Choosing N-representability conditions beyond P, Q and G: 7 electrons in 7 orbitals of CoN⁺ at 1.35 Å

CoN⁺, with its nuclei 1.35 Å apart along z. We keep 7 electrons in 7 localized ROHF/def2-SVP orbitals of the quartet, and freeze the other 26. Filled in the mean field: 1 = s(N), 2 = σ(Co–N). Half filled: 3 = dx²−y²(Co), 4 = πx*(Co–N), 5 = πy*(Co–N). Empty: 6 = σ*(Co–N), 7 = s(Co).

H = Σ h_pq E_pq + ½ Σ (pq|rs)(E_pq E_rs − δ_qr E_ps), where E_pq = a_p†a_q + b_p†b_q, and a and b annihilate up and down electrons. Our bounds are for this finite model, defined by these rounded integrals, with h_pq = h_qp, (pq|rs) = (qp|rs) = (rs|pq) and all others zero. Repulsion integrals under 3 were replaced by their mean field. All energies are in millihartree.
h11 = −4135, h22 = −4466, h33 = −3850, h44 = −3792, h55 = −3792, h66 = −3767, h77 = −2214, h12 = −399, h16 = 179, h17 = 213, h26 = 72, h27 = 32, h67 = 120
(11|11) = 674, (11|22) = 508, (11|33) = 332, (11|44) = 551, (11|55) = 551, (11|66) = 508, (11|77) = 253, (22|22) = 750, (22|33) = 657, (22|44) = 560, (22|55) = 560, (22|66) = 670, (22|77) = 319, (33|33) = 963, (33|44) = 497, (33|55) = 497, (33|66) = 628, (33|77) = 354, (44|44) = 561, (44|55) = 518, (44|66) = 541, (44|77) = 285, (55|55) = 561, (55|66) = 541, (55|77) = 285, (66|66) = 642, (66|77) = 308, (77|77) = 275
(12|12) = 48, (14|14) = 92, (15|15) = 92, (16|16) = 68, (17|17) = 15, (23|23) = 17, (24|24) = 16, (25|25) = 16, (26|26) = 214, (27|27) = 6, (34|34) = 11, (35|35) = 11, (36|36) = 19, (37|37) = 6, (45|45) = 21, (46|46) = 19, (47|47) = 10, (56|56) = 19, (57|57) = 10, (67|67) = 8
(11|16) = 48, (11|17) = −71, (11|26) = −154, (11|27) = −11, (11|67) = −12, (22|12) = 69, (22|16) = −73, (22|17) = −36, (22|26) = 33, (22|27) = −9, (22|67) = 8, (33|12) = 23, (33|16) = −81, (33|17) = 3, (33|26) = 223, (33|27) = 13, (33|67) = −3, (44|12) = 27, (44|16) = −15, (44|17) = −46, (44|23) = −3, (44|26) = −35, (44|27) = −7, (44|36) = −5, (44|67) = −3, (55|12) = 27, (55|16) = −15, (55|17) = −46, (55|23) = 3, (55|26) = −35, (55|27) = −7, (55|36) = 5, (55|67) = −3, (66|12) = 31, (66|16) = −38, (66|17) = −37, (66|26) = 43, (66|27) = −3, (77|12) = 12, (77|16) = −24, (77|26) = 37, (77|27) = 4
(12|16) = −50, (12|26) = −19, (12|27) = −10, (12|67) = 8, (13|36) = −4, (14|24) = 10, (14|46) = −8, (14|47) = −8, (15|25) = 10, (15|56) = −8, (15|57) = −8, (16|17) = −12, (16|26) = −33, (16|27) = 7, (16|67) = −9, (17|26) = 33, (23|36) = 17, (24|46) = −9, (25|56) = −9, (26|27) = 19

How cheaply can we bound the energy E of the lowest quartet to within 1? The variational 2-RDM (two-electron reduced density matrix) lower bound, or bootstrap, is a semidefinite program. Its unknowns are the one- and two-body moments (expectation values), and it minimizes ⟨H⟩ under conditions that the true state meets. The moments that it finds, the minimizer, need not be those of any state. They can be taken real, and averaged over spin rotations and the changes of orbitals' signs that leave H unchanged. For an open shell, averaging over rotations makes the program smaller but the bound weaker. We start with the sum rules ⟨N⟩ = 7, ⟨E_pq N⟩ = 7⟨E_pq⟩ and ⟨S²⟩ = 15/4, and with ⟨O†O⟩ ≥ 0 for every O that removes two electrons (the P condition), adds two (Q) or moves one (G). At each step we try further conditions, going on to larger ones, up to a limit, if none gains much. We shortlist them by their results, and from that list keep the cheapest that meets the target, or else the cheapest that gains at least nine tenths as much as the best.

For orbital 1, say, α1 = a1†a1, β1 = b1†b1, α1′ = 1 − α1, n1 = E11, m1 = 2 − n1, q1 = n1 − 1, S1 is its spin, and z1, s1 and d1 project on zero, single and double occupation. A configuration lists the number of electrons in each orbital. The upper bound comes from a trial state, here the lowest quartet eigenvector, at −17679.22. Its main configurations, with their weights rounded down, are 2211100 92.1%, 2011120 4.2%, 1111120 1.2%, 2111110 0.90%, 1211110 0.37%, 1111111 0.35%. Numbers are computed in floating point unless they are called proved. Proved bounds are rounded outwards. Unproved energies and gains can be off by 1 in their last digit, as we round them so that they add up. Working uses the printed numbers, an expectation value given without working uses the unrounded moments, and a 0 may be a small number rounded.

Step 1. P, Q and G give −17687.44, which leaves a gap of 8.22. We show a few of the moments, rounded, in units of 10⁻⁴. We mostly pick ones that differ a lot from the trial state's, or that a test below depends on.
moment | meaning | trial state | minimizer
d6 | σ*(Co–N) doubly occupied | 578 | 685
m2q3 | holes in σ(Co–N) times excess electrons in dx²−y²(Co) | 0 | −110
S4·S6 | spin correlation of πx*(Co–N) and σ*(Co–N) | 27 | 328
S5·S6 | spin correlation of πy*(Co–N) and σ*(Co–N) | 27 | 328
E21 | an electron from s(N) to σ(Co–N) | 502 | 607
E62 | an electron from σ(Co–N) to σ*(Co–N) | 5 | −52
E32² | a pair from σ(Co–N) to dx²−y²(Co) | 0 | −72
Against the trial state, the minimizer changes the terms of H that move no electrons by +17.8. Among the others, it saves most on moving an electron from σ(Co–N) to σ*(Co–N) (−7.9), then an electron from s(N) to σ(Co–N) (−4.2), then two electrons from s(N) and σ(Co–N) to σ*(Co–N) and s(Co) (−2.9).

Erdahl's T1 condition is ⟨O†O + OO†⟩ ≥ 0 for any sum O of products of three annihilators. The three-body terms cancel. T2 is like T1, but for products of a creator followed by two annihilators. The negative eigenvalues of the whole T1 matrix, over spin orbitals, add up to −3708 in those units, with most weight on products of the orbitals 246 (16%), 256 (16%), 236 (14%) and 146 (5%). Those of T2 add up to −13117, led by 6†46 (7%), 6†56 (7%), 6†36 (5%) and 4†26 (5%).

To find the numbered tests, we scan thousands of simple inequalities at the minimizer, and pick a few that it breaks, favouring short ones with a large estimated gain. For contrast, we sometimes add one that it meets.

(1) An odd number of electrons in πx*(Co–N) leaves a net spin. With Y = q4 and T = S4 − 2 S6, Y + 2Tz is odd, so its square is at least 1, and averaging over rotations gives 3Y² + 4T² ≥ 3.
⟨Y²⟩ = ⟨1 − s4⟩ = 10000 − 9867 = 133
⟨T²⟩ = ⟨¾ s4 + 3 s6 − 4 S4·S6⟩ = ¾(9867) + 3(176) − 4(328) ≈ 6616
⟨3Y² + 4T² − 3⟩ = 3(133) + 4(6616) − 30000 = −3137, which is impossible. The trial state gives 1684. Mixing in 3137/4821 ≈ 65% of the trial state would repair it, so alone it can close at most that much of the gap.

(2) The spin of s(Co) can't pair fully with πx*(Co–N), πy*(Co–N) and σ*(Co–N) at once. They have spin j ≤ 3/2, and its product with a spin ½ is at least −(j + 1)/2. So S7·(S4 + S5 + S6) ≥ −(5/4) s7.
⟨(5/4) s7 + S4·S7 + S5·S7 + S6·S7⟩ = (5/4)(162) + (−51) + (−51) + (−85) = 15.5, so it holds. The trial state gives 43.

(3) While σ*(Co–N) holds one electron, the other orbitals have spin 1 or 2, to make 3/2 in all. Then S6·S = ½(S² + S6² − (S − S6)²) is 5/4 or −¾. So S6·S ≤ (5/4) s6.
⟨S6·S⟩ = ⟨¾ s6 + S1·S6 + S2·S6 + S3·S6 + S4·S6 + S5·S6 + S6·S7⟩ = ¾(176) + 15 + 2 + 111 + 328 + 328 + (−85) = 831
⟨(5/4) s6 − S6·S⟩ = (5/4)(176) − 831 = −611, which is impossible. The trial state gives 58.

(4) An orbital that is empty or doubly occupied acts as a spin ½ (Anderson's pseudospin), which adding a pair flips. W = ¼[(n2 − 1)(n3 − 1) − (E23² + E32²)] is a product of the pseudospins of σ(Co–N) and dx²−y²(Co). It is ¼ or −¾ if neither is singly occupied, and otherwise 0. So W ≤ ¼(1 − s3).
⟨¼(1 − s3) − W⟩ = ⟨¼ − ¼ q3 − ¼ s3 + ¼ m2q3 + ½ E32²⟩ = 2500 − ¼(25) − ¼(9929) + ¼(−110) + ½(−72) = −52, which is impossible. The trial state gives 0.

Braces limit O to some orbitals. Three sets in braces give the orbitals for each of O's three factors. Doublet or quartet limits O to that spin. We can ask that a few orbitals have a positive reduced density matrix, with only the electron numbers and spins that the other orbitals can complete. Its higher moments are new unknowns, shared with any other condition on those orbitals.
A condition's cost is its number of Lagrange multipliers: one for an equation or inequality, and r(r + 1)/2 for each spin block with r rows, which makes 3724 for P, Q and G. Its least eigenvalue is that of its matrix at the current minimizer, in the moments' units, with a row for each distinct product of operators. Its gain is the rise in the bound when we add it and solve again. A density matrix has a row for each allowed state. Higher moments are chosen to make the least eigenvalue as large as possible, even where kept conditions share them.
To search for good orbitals for a type of condition, we estimate the gains of many choices, solve with up to three of the most promising, and list the best. Other candidates may just take the orbitals of a numbered test. In all we solve with 19 conditions, and list 10.
condition | cost | least eigenvalue | gain
(1) alone | 1 | – | 0.12
(3) alone | 1 | – | 0.54
(3) for every choice of orbitals | 7 | – | 0.69
density matrix of {4,6} | 15 | −142 | 0.23
density matrix of {2,3} | 15 | −26 | 0.23
T1 on {2,3,6} | 37 | −212 | 1.19
T2 on {1,2,6}†{3}{2,6} | 99 | −280 | 1.09
density matrix of {2,3,6} | 103 | −24 | 1.36
doublet T1 on {6}{1,2,6}{3,4,5} | 120 | −347 | 2.04
quartet T2 on {1,2,6,7} | 300 | −26 | 1.08
We keep doublet T1 on {6}{1,2,6}{3,4,5}, and the gap falls to 6.18.

Step 2.
moment | meaning | trial state | minimizer
s4 | πx*(Co–N) singly occupied | 10000 | 9903
m1q3 | holes in s(N) times excess electrons in dx²−y²(Co) | 0 | −50
q3n6 | excess electrons in dx²−y²(Co) times electrons in σ*(Co–N) | 0 | −172
S3·S5 | spin correlation of dx²−y²(Co) and πy*(Co–N) | 2406 | 2491
E62 | an electron from σ(Co–N) to σ*(Co–N) | 5 | −74

The negative eigenvalues of T1 add up to −3419, led by 346 (11%), 356 (11%), 234 (9%) and 235 (9%). Those of T2 add up to −12977, led by 4†36 (4%), 5†36 (4%), 2†26 (3%) and 3†24 (3%).

(5) This tests the amplitude for moving an electron from σ(Co–N) to σ*(Co–N) with the T2 operators u = a5†a3a6, v = b5†b3a6 and w = b5†b2a3, writing (u,v) for ⟨u†v + vu†⟩.
(u,u) = ⟨α3α5′α6 + α3′α5α6′⟩ = ⟨¼ − ¼ q3 + ¼ q5 − ¼ q3q5 + ¼ q3n6 − ¼ q5n6 − ⅓ S3·S5 + ⅓ S3·S6 − ⅓ S5·S6⟩ = 1564
(v,v) = ⟨β3β5′α6 + β3′β5α6′⟩ = ⟨¼ − ¼ q3 + ¼ q5 − ¼ q3q5 + ¼ q3n6 − ¼ q5n6 − ⅓ S3·S5 − ⅓ S3·S6 + ⅓ S5·S6⟩ = 1624
(w,w) = ⟨β2α3β5′ + β2′α3′β5⟩ = ⟨¼ + ¼ q3 − ¼ q5 − ¼ m2q3 + ¼ m2q5 − ¼ q3q5 − ⅓ S2·S3 − ⅓ S2·S5 + ⅓ S3·S5⟩ = 3424
(u,v) = ⟨a3†b5†b3a5⟩ = ⟨−⅔ S3·S5⟩ = −1661
(u,w) = ⟨−a6†b5†b2a5⟩ = ⟨−⅙ E62 − ⅙ E62q5 − ⅓ E52E65⟩ = −227
(v,w) = ⟨a6†b3†b2a3⟩ = ⟨⅙ E62 + ⅙ E62q3 + ⅓ E32E63⟩ = −595
For O = 4u + 4v + w, (O,O) = 16(1564) + 16(1624) + 3424 + 32(−1661) + 8(−227) + 8(−595) = −5296, which is impossible. The trial state gives 2552. So alone it can close at most 5296/7848 ≈ 67% of the gap.

(6) W = ¼[(n1 − 1)(n3 − 1) + (E13² + E31²)] is a product of the pseudospins of s(N) and dx²−y²(Co). It is ¼ or −¾ if neither is singly occupied, and otherwise 0. So W ≤ ¼(1 − s3).
⟨¼(1 − s3) − W⟩ = ⟨¼ − ¼ q3 − ¼ s3 + ¼ m1q3 − ½ E31²⟩ = 2500 − ¼(19) − ¼(9967) + ¼(−50) − ½(15) = −16.5, which is impossible. The trial state gives 0.

(7) An odd number of electrons in σ*(Co–N) and s(Co) leaves a net spin. With Y = 2 q3 + n6 + n7 − 1 and T = S6 + S7, Y + 2Tz is odd, so 3Y² + 4T² ≥ 3.
⟨Y²⟩ = ⟨5 − 4 q3 − n6 − n7 − 4 s3 + 2 d6 + 2 d7 + 4 q3n6 + 4 q3n7 + 2 n6n7⟩ = 50000 − 4(19) − 1482 − 193 − 4(9967) + 2(615) + 2(9) + 4(−172) + 4(−26) + 2(134) = 9105
⟨T²⟩ = ⟨¾ s6 + ¾ s7 + 2 S6·S7⟩ = ¾(252) + ¾(175) + 2(−67) ≈ 186
⟨3Y² + 4T² − 3⟩ = 3(9105) + 4(186) − 30000 = −1941, which is impossible. The trial state gives 36.

We solve with 18 conditions, and list 10.
condition | cost | least eigenvalue | gain
(5) alone | 1 | – | 0.23
T2 on {5}†{3}{2,6} | 13 | −206 | 0.36
density matrix of {1,3} | 15 | −8.2 | 0.05
T1 on {2,4,5} | 37 | −55 | 0.27
(6) for every choice of orbitals | 42 | – | 0.05
(7) for every choice of orbitals | 105 | – | 0.13
T1 on {2,3}{3,6}{3,4,5} | 199 | −165 | 1.11
quartet T2 on {1,2,6,7} | 300 | −29 | 1.11
T2 on {3,5}†{3,4}{2,3,6} | 308 | −211 | 1.02
doublet T1 on {2,3}{2,3,4,6}{3,4,5,6} | 465 | −165 | 1.22
We keep T1 on {2,3}{3,6}{3,4,5}, and the gap falls to 5.07.

Step 3.
moment | meaning | trial state | minimizer
m1 | holes in s(N) | 288 | 406
n7 | electrons in s(Co) | 85 | 198
z1 | s(N) empty | 35 | 73
E21 | an electron from s(N) to σ(Co–N) | 502 | 585
E62 | an electron from σ(Co–N) to σ*(Co–N) | 5 | −2

The negative eigenvalues of T1 add up to −1605, led by 236 (8%), 246 (6%), 256 (6%) and 234 (5%). Those of T2 add up to −5806, led by 2†26 (5%), 2†23 (4%), 1†26 (3%) and 3†26 (3%).

(8) This tests the amplitude for moving an electron from s(N) to σ(Co–N) with the T2 operators u = b1†a1a2, v = b2†a1a2 and w = b1†a2a6.
(u,u) = ⟨α1β1′α2 + α1′β1α2′⟩ = ⟨½ m1 − z1 + ⅔ S1·S2⟩ = ½(406) − 73 + ⅔(−149) ≈ 31
(v,v) = ⟨α1α2β2′ + α1′α2′β2⟩ = ⟨½ m2 − z2 + ⅔ S1·S2⟩ = ½(1224) − 469 + ⅔(−149) ≈ 44
(w,w) = ⟨β1′α2α6 + β1α2′α6′⟩ = ⟨½ m2 − ¼ m1m2 + ¼ m1n6 − ¼ m2n6 + ⅓ S1·S2 + ⅓ S1·S6 + ⅓ S2·S6⟩ = ½(1224) − ¼(247) + ¼(565) − ¼(2214) + ⅓(−149) + ⅓(15) + ⅓(19) ≈ 100
(u,v) = ⟨−b2†b1 + b2†b1α1′ + b2†b1α2′⟩ = ⟨−½ E21 + ½ m2E21 + ½ E21m1⟩ = −½(585) + ½(388) + ½(112) = −42.5
(u,w) = ⟨−a6†a1β1′ + a6†a1α2′⟩ = ⟨−½ E61m1 + ⅙ E61m2 + ⅙ E62E21⟩ = −½(53) + ⅙(−40) + ⅙(−78) ≈ −46
(v,w) = ⟨a6†b2†b1a1⟩ = ⟨½ E21E61⟩ = ½(18) = 9
For O = 3u + 2v + w, (O,O) = 9(31) + 4(44) + 100 + 12(−42.5) + 6(−46) + 4(9) = −195, which is impossible. The trial state gives 116. So alone it can close at most 195/311 ≈ 63% of the gap.

We solve with 16 conditions, and list 7.
condition | cost | least eigenvalue | gain
(8) alone | 1 | – | 0.20
T1 on {1,2,6} | 37 | −16 | 0.13
density matrix of {1,2,6} | 103 | −2.8 | 0.98
(8) for every choice of orbitals | 210 | – | 0.20
quartet T2 on {1,2,6,7} | 300 | −25 | 0.79
T2 on {1,2}†{2,6}{1,2,7} | 308 | −19 | 0.37
doublet T1 on {1,2,6}{1,3,6}{2,6,7} | 465 | −88 | 1.33
We keep doublet T1 on {1,2,6}{1,3,6}{2,6,7}, and the gap falls to 3.74.

Step 4.
moment | meaning | trial state | minimizer
n7 | electrons in s(Co) | 85 | 180
z1 | s(N) empty | 35 | 66
S1·S4 | spin correlation of s(N) and πx*(Co–N) | 19 | 57
E21 | an electron from s(N) to σ(Co–N) | 502 | 573
E62 | an electron from σ(Co–N) to σ*(Co–N) | 5 | 1
Against the trial state, the minimizer changes the terms of H that move no electrons by +10.2. Among the others, it saves most on moving an electron from σ(Co–N) to σ*(Co–N) (−3.6), then an electron from s(N) to σ(Co–N) (−3.0), then an electron from σ*(Co–N) to s(Co) (−2.1).

The negative eigenvalues of T1 add up to −921, led by 346 (8%), 356 (8%), 234 (7%) and 235 (7%). Those of T2 add up to −3499, led by 6†46 (3%), 6†56 (3%), 1†16 (3%) and 1†14 (2%).

(9) This tests the amplitude for moving an electron from s(N) to σ(Co–N) with the T2 operators u = b1†a1a2, v = b2†a1a2, w = b1†a2a6 and x = b1†a1a6.
(u,u) = ⟨α1β1′α2 + α1′β1α2′⟩ = ⟨½ m1 − z1 + ⅔ S1·S2⟩ = 33
(v,v) = ⟨α1α2β2′ + α1′α2′β2⟩ = ⟨½ m2 − z2 + ⅔ S1·S2⟩ = 72
(w,w) = ⟨β1′α2α6 + β1α2′α6′⟩ = ⟨½ m2 − ¼ m1m2 + ¼ m1n6 − ¼ m2n6 + ⅓ S1·S2 + ⅓ S1·S6 + ⅓ S2·S6⟩ = 102
(x,x) = ⟨α1β1′α6 + α1′β1α6′⟩ = ⟨½ m1 − z1 + ⅔ S1·S6⟩ = 127
(u,v) = ⟨−b2†b1 + b2†b1α1′ + b2†b1α2′⟩ = ⟨−½ E21 + ½ m2E21 + ½ E21m1⟩ = −50
(u,w) = ⟨−a6†a1β1′ + a6†a1α2′⟩ = ⟨−½ E61m1 + ⅙ E61m2 + ⅙ E62E21⟩ = −40
(u,x) = ⟨−a6†a2α1′ + a6†a2β1′⟩ = ⟨⅙ E62m1 − ⅓ E61E12⟩ = −27
(v,w) = ⟨a6†b2†b1a1⟩ = ⟨½ E21E61⟩ = 8
(v,x) = ⟨−a6†b2†b1a2⟩ = ⟨⅙ E61m2 − ⅓ E62E21⟩ = 15
(w,x) = ⟨−a2†a1 + a2†a1β1′ + a2†a1α6⟩ = ⟨−½ E21 + ½ E21m1 + ⅙ E21n6 − ⅙ E61E26⟩ = 5
For O = 7u + 4v + 2w + x, (O,O) = 49(33) + 16(72) + 4(102) + 127 + 56(−50) + 28(−40) + 14(−27) + 16(8) + 8(15) + 4(5) = −726, which is impossible. The trial state gives 493.

T2′ extends T2 by letting each of its two squares add its own single annihilators, on any of the same orbitals, to O.
We solve with 27 conditions, and list 11.
condition | cost | least eigenvalue | gain
(9) with any coefficients | 10 | −10 | 0.08
density matrix of {1,2,6} | 103 | −1.6 | 0.45
T2 on {3}†{4,5}{1,2,6,7} | 172 | −53 | 0.32
T1 on {5}{1,2,3}{3,6,7} | 189 | −65 | 0.37
(9) for every choice of orbitals | 210 | – | 0.08
quartet T2 on {1,2,6,7} | 300 | −18 | 0.32
quartet T2 on {1,2,7}†{1,4,6,7}{2,4,6,7} | 465 | −17 | 0.20
T2′ on {1,2,6} | 606 | −16 | 0.26
T1 on {1,2,4,6,7} | 875 | −50 | 0.75
quartet T2 on {1,2,7}†{1,4,5,6,7}{2,4,5,6,7} | 1035 | −17 | 0.20
T1 on {4,5}{1,2,3,6}{3,5,6,7} | 1631 | −68 | 1.16
We keep T1 on {4,5}{1,2,3,6}{3,5,6,7}, and the gap falls to 2.58.

Step 5.
moment | meaning | trial state | minimizer
n7 | electrons in s(Co) | 85 | 154
S1·S4 | spin correlation of s(N) and πx*(Co–N) | 19 | 46
S1·S5 | spin correlation of s(N) and πy*(Co–N) | 19 | 47
E21 | an electron from s(N) to σ(Co–N) | 502 | 537
E62 | an electron from σ(Co–N) to σ*(Co–N) | 5 | 18

The negative eigenvalues of T1 add up to −193, led by 147 (12%), 157 (12%), 127 (10%) and 126 (6%). Those of T2 add up to −957, led by 1†16 (5%), 1†12 (5%), 6†17 (4%) and 1†15 (4%).

(10) W = 3 S1·S2 − 5 S1·S4 vanishes unless s(N) has an unpaired electron. If only orbital 2 has one too, W ≥ −9/4, and if only 4 has, W ≥ −5/4. If both have, W is −½ in the quartet and −3 or 4 in the doublets. So W ≥ −3 s1.
⟨3 s1 + 3 S1·S2 − 5 S1·S4⟩ = 3(226) + 3(−116) − 5(46) = 100, so it holds. The trial state gives 215.

We solve with 20 conditions, and list 12. From a long list like this one we also drop some at random, but never the best of all.
condition | cost | least eigenvalue | gain
density matrix of {1,2,6} | 103 | −0.96 | 0.23
T2 on {1,6}†{1,2,6}{1,2,7} | 484 | −4.3 | 0.02
T1 on {1,2,4,6,7} | 875 | −15 | 0.41
T1 on {1,2,5,6,7} | 875 | −14 | 0.41
doublet T1 on {4,5}{1,6,7}{1,2,4,5,6,7} | 903 | −15 | 0.29
quartet T2 on {1,2,4,6,7} | 1275 | −10 | 0.16
density matrices of {1,2,3,6} and {1,2,6,7} | 1626 | −0.53 | 1.14
T1 on {1,2,4,5,6,7} | 2695 | −15 | 0.60
doublet T1 | 6328 | −15 | 0.66
all of T1 | 6958 | −15 | 0.66
quartet T2 on {1,2,3,4,6,7}†{1,3,4,5,6,7}{2,3,4,5,6,7} | 8001 | −12 | 0.23
T2′ on {1,2,3,6,7}†{1,2,4,6,7}{2,3,4,6,7} | 19503 | −31 | 1.40
We keep T2′ on {1,2,3,6,7}†{1,2,4,6,7}{2,3,4,6,7}, and the gap falls to 1.18.

Step 6.
moment | meaning | trial state | minimizer
S1·S5 | spin correlation of s(N) and πy*(Co–N) | 19 | 48
S2·S4 | spin correlation of σ(Co–N) and πx*(Co–N) | 13 | −10
S2·S5 | spin correlation of σ(Co–N) and πy*(Co–N) | 13 | −19
E21 | an electron from s(N) to σ(Co–N) | 502 | 520
E62 | an electron from σ(Co–N) to σ*(Co–N) | 5 | 3

The negative eigenvalues of T1 add up to −41, led by 157 (26%), 256 (13%), 167 (7%) and 336 (6%). Those of T2 add up to −196, led by 2†23 (9%), 1†15 (8%), 6†56 (8%) and 6†36 (5%).

We solve with 6 conditions, and list 5.
condition | cost | least eigenvalue | gain
density matrix of {1,2,6,7} | 813 | −0.08 | 0.16
density matrices of {1,2,5,6} and {1,2,6,7} | 1626 | −0.18 | 0.27
T2 on {1,2,6,7}†{5,6}{1,2,5,7} | 2236 | −8.0 | 0.11
all of T1 | 6958 | −7.6 | 0.14
all of T2 | 69874 | −25 | 0.50
We keep the density matrices of {1,2,5,6} and {1,2,6,7}, and the gap falls to 0.91.

These six additions cost 23544, and meet the target. Leaving out each addition in turn would lose 0.00, 0.00, 0.01, 0.17, 0.60 and 0.27. So doublet T1 on {1,2,6}{1,3,6}{2,6,7}, the costliest that the target can spare, could now be dropped, which would save 465 and leave a gap of 0.92. For comparison, P, Q and G would leave 1.92 with all of T1 at a cost of 6958, or 0.37 with all of T2′ at a cost of 74781.

For the member of the multiplet with Sz = S, which S₊ annihilates, instead of the average over rotations, P, Q and G alone would cost 10675 and leave an energy gap of 0.72.

For the conditions that we kept, the Lagrange multipliers write H as a constant plus terms with nonnegative expectation values (a sum-of-squares certificate, too long to print). Rounding them and the trial state, checking in exact arithmetic and rounding the result outwards proves −17680.13 ≤ E ≤ −17679.22.
Evaluating the certificate in the trial state shows where the remaining gap is, rounded so as to add up: 0.04 in P, 0.01 in Q, 0.18 in G, 0.04 in doublet T1 on {1,2,6}{1,3,6}{2,6,7}, 0.17 in T1 on {4,5}{1,2,3,6}{3,5,6,7}, 0.36 in T2′ on {1,2,3,6,7}†{1,2,4,6,7}{2,3,4,6,7} and 0.11 in the density matrices of {1,2,5,6} and {1,2,6,7}. The other conditions have under 0.01 each.